The vorticity at which a superconducting disc nucleates in a uniform field

The linearized Ginzburg–Landau operator H = (−i∇ − A)² − 16r² acts on the continuum disc r < 1, with ∂ψ/∂r = 0 at r = 1. The field is B = 4, so A_φ = 2r. Which angular factor e^(imφ) has the lowest level E, and what is E?

Bounds are rounded outwards (lower ones down, upper ones up). Gaps come from the printed numbers.

The enclosed flux is Φ = 2r² quanta, and sector m has the potential (m − Φ)²/r² − 16r². Since 0 ≤ Φ ≤ 2, any m < 0 or m > 2 has a higher potential everywhere than the nearer of those two, and can't be lowest. Put x = r² and write the radial function as r^|m| f(x). For f > 0 obeying the boundary conditions, a sector's lowest level lies within the range of Hf/f (Barta). When its numerator and denominator are expanded in x^j(1 − x)^(n − j), with n the larger degree, Hf/f is a weighted mean of the ratios of their coefficients. Numerical solutions suggest separating the sectors at −7.4.

m = 1: Hf = −4x f″ − 8f′ − (4 + 12x)f, with f′(1) = −½f(1).
  f = 2 + x − x², f′ = 1 − 2x,
  Hf/f = (−16 − 4x − 8x² + 12x³)/(2 + x − x²).
The ratios are −16/2 ≈ −8.00, −52/7 ≈ −7.43, −64/7 ≈ −9.14, −16/2 ≈ −8.00, all below −7.4.

m = 0: Hf = −4x f″ − 4f′ − 12x f, with f′(1) = 0.
  f = 3 + 5x − x² − x³, f′ = 5 − 2x − 3x²,
  Hf/f = (−20 − 20x − 24x² + 12x³ + 12x⁴)/(3 + 5x − x² − x³).
The ratios are −20/3 ≈ −6.67, −100/17 ≈ −5.88, −204/32 ≈ −6.38, −176/24 ≈ −7.33, −40/6 ≈ −6.67, all above −7.4.

m = 2: Hf = −4x f″ − 12f′ − (8 + 12x)f, with f′(1) = −f(1).
  f = 18 − x − 8x² + 2x³, f′ = −1 − 16x + 6x²,
  Hf/f = (−132 + 48x − 44x² + 80x³ − 24x⁴)/(18 − x − 8x² + 2x³).
The ratios are −132/18 ≈ −7.33, −480/71 ≈ −6.76, −692/97 ≈ −7.13, −392/55 ≈ −7.13, −72/11 ≈ −6.55, all above −7.4.

So the ground state has m = 1. Polynomials fitted to flatten Hf/f about the numerical energies, checked exactly, for it and for m = 2, which lies about 1.34 higher:
degree | E ≥ | E ≤ | m = 2 level ≥ | ≤ | E's gap/splitting | seconds
3 | −8.44 | −8.02 | −7.01 | −6.80 | 0.31 | 0.01
4 | −8.2507 | −8.2448 | −6.922 | −6.893 | 0.0044 | 0.02
6 | −8.247856 | −8.247802 | −6.90763 | −6.90747 | 4.0e-5 | 0.02
8 | −8.24782915 | −8.24782891 | −6.90755498 | −6.90755450 | 1.8e-7 | 0.03

The candidate sectors' lowest levels are about −6.663 (m = 0), −8.248 (m = 1) and −6.908 (m = 2).

The lowest sector as B is scaled:
factor | m | lower | upper
0.3 | 0 | −8.8995 | −8.8994
0.55 | 0 | −8.3700 | −8.3699
0.85 | 1 | −8.3807 | −8.3806
1 | 1 | −8.2479 | −8.2478
1.1 | 1 | −8.0960 | −8.0959
So E is lower at factor 0.85 than at 0.55, although the field is stronger.